A Coulomb centre in an anisotropic trap

(a) A particle in three dimensions has H = p₁² + p₂² + (4/9)p₃² − 4/r + 4x² + y²/4 + 4z², with ħ = 1 and momenta p₁, p₂, p₃ along x, y, z. Enclose its lowest energy E₀.
(b) As in (a), with H = p₁² + p₂² + (9/4)p₃² − 4/r + 4x² + y²/4 + 4z².
(c) As in (a), with H = p₁² + p₂² + 4p₃² − 4/r + 4x² + y²/4 + 4z².

Bounds are rounded outwards (lower ones down, upper ones up). Gaps and percentages come from the rounded numbers as printed.

(a) Split the coefficient of pᵢ² as sᵢ² + tᵢ². Expanding Σ‖(sᵢ∂ᵢ + κxᵢ/r)ψ‖² ≥ 0 gives Σsᵢ²pᵢ² ≥ (κ/r)Σsᵢ(1 − xᵢ²/r²) − κ², and the last sum is at least that of the two smallest sᵢ, so κ can be set to cancel the Coulomb term. The rest of each kinetic term goes to the trap, as t²p² + w²x² ≥ tw.

All of the kinetic energy: s = (1, 1, 2/3) needs κ = 4/(2/3 + 1) = 12/5, so E₀ ≥ −144/25 = −5.76.

One share for all axes: s = (24/25, 24/25, 16/25) leaves t = (7/25, 7/25, 14/75), and needs κ = 4/(16/25 + 24/25) = 5/2, so E₀ ≥ −25/4 + 14/25 + 7/50 + 28/75 = −1553/300 > −5.18.

A radial state sees the averages over the axes, (22/27)(−∇² + V) with V = 27r²/8 − 54/(11r); call the bracket's lowest level ε. The state ψ = e^(−ar) has ⟨rⁿ⁺¹⟩/⟨rⁿ⟩ = (n + 3)/(2a), and kinetic energy a². So ⟨−∇² + V⟩ = a² + 81/(8a²) − 54a/11, which has a minimum near a = 2.88, and a = 3 gives ε ≤ 9 + 9/8 − 162/11 = −405/88 < −4.60. Hence, from the unrounded value, E₀ ≤ (22/27)ε ≤ −15/4 = −3.75.

So −5.18 ≤ E₀ ≤ −3.75, a gap of 22% of the kinetic energy (6.55). Numerically (uncertified) E₀ ≈ −4.221. On the same scale the lower bounds −5.76 and −5.18 miss it by 23% and 15%, and the upper by 7.2%.

(b) All of the kinetic energy: s = (1, 1, 3/2) needs κ = 4/(1 + 1) = 2, so E₀ ≥ −4.

One share for all axes: s = (12/13, 12/13, 18/13) leaves t = (5/13, 5/13, 15/26), and needs κ = 4/(12/13 + 12/13) = 13/6, so E₀ ≥ −169/36 + 10/13 + 5/26 + 15/13 = −1207/468 > −2.58.

A share for each axis: s = (12/13, 12/13, 9/10) leaves t = (5/13, 5/13, 6/5), and needs κ = 4/(9/10 + 12/13) = 520/237, so E₀ ≥ −270400/56169 + 10/13 + 5/26 + 12/5 > −1.46.

A radial state sees the averages over the axes, (17/12)(−∇² + V) with V = 33r²/17 − 48/(17r); call the bracket's lowest level ε. Take ψ = (1 + 3r)φ with φ = e^(−3r), so that ψ′/φ = −9r. Averaging over the normalized φ², ⟨rⁿ⁺¹⟩/⟨rⁿ⟩ = (n + 3)/6, so ⟨1/r⟩ = 3, ⟨r⟩ = 1/2, ⟨r²⟩ = 1/3, ⟨r³⟩ = 5/18 and ⟨r⁴⟩ = 5/18. Then
  norm = ⟨9r² + 6r + 1⟩ = 3 + 3 + 1 = 7
  kinetic = ⟨81r²⟩ = 27
  potential = ⟨297r⁴/17 + 198r³/17 + 33r²/17 − 432r/17 − 288/17 − 48/(17r)⟩ = 165/34 + 55/17 + 11/17 − 216/17 − 288/17 − 144/17 = −999/34
and ε ≤ (27 − 999/34)/7 = −81/238 < −0.34. Hence, from the unrounded value, E₀ ≤ (17/12)ε ≤ −27/56 < −0.48.

So −1.46 ≤ E₀ ≤ −0.48, a gap of 17% of the kinetic energy (5.66). Numerically (uncertified) E₀ ≈ −0.762. On the same scale the lower bounds −4.00, −2.58 and −1.46 miss it by 57%, 32% and 12%, and the upper by 5.0%.

(c) All of the kinetic energy: s = (1, 1, 2) needs κ = 4/(1 + 1) = 2, so E₀ ≥ −4.

One share for all axes: s = (12/13, 12/13, 24/13) leaves t = (5/13, 5/13, 10/13), and needs κ = 4/(12/13 + 12/13) = 13/6, so E₀ ≥ −169/36 + 10/13 + 5/26 + 20/13 = −79/36 > −2.20.

A share for each axis: s = (12/13, 1, 6/5) leaves t = (5/13, 0, 8/5), and needs κ = 4/(12/13 + 1) = 52/25, so E₀ ≥ −2704/625 + 10/13 + 16/5 = −2902/8125 > −0.36.

A radial state sees the averages over the axes, 2(−∇² + V) with V = 11r²/8 − 2/r; call the bracket's lowest level ε. Take ψ = (1 + 2r)φ with φ = e^(−5r/2), so that ψ′/φ = −5r − 1/2. Averaging over the normalized φ², ⟨rⁿ⁺¹⟩/⟨rⁿ⟩ = (n + 3)/5, so ⟨1/r⟩ = 5/2, ⟨r⟩ = 3/5, ⟨r²⟩ = 12/25, ⟨r³⟩ = 12/25 and ⟨r⁴⟩ = 72/125. Then
  norm = ⟨4r² + 4r + 1⟩ = 48/25 + 12/5 + 1 = 133/25
  kinetic = ⟨25r² + 5r + 1/4⟩ = 12 + 3 + 1/4 = 61/4
  potential = ⟨11r⁴/2 + 11r³/2 + 11r²/8 − 8r − 8 − 2/r⟩ = 396/125 + 66/25 + 33/50 − 24/5 − 8 − 5 = −2833/250
and ε ≤ (61/4 − 2833/250)/(133/25) = 1959/2660 < 0.74. Hence, from the unrounded value, E₀ ≤ 2ε ≤ 1959/1330 < 1.48.

So −0.36 ≤ E₀ ≤ 1.48, a gap of 32% of the kinetic energy (5.73). Numerically (uncertified) E₀ ≈ 0.769. On the same scale the lower bounds −4.00, −2.20 and −0.36 miss it by 83%, 52% and 20%, and the upper by 12%.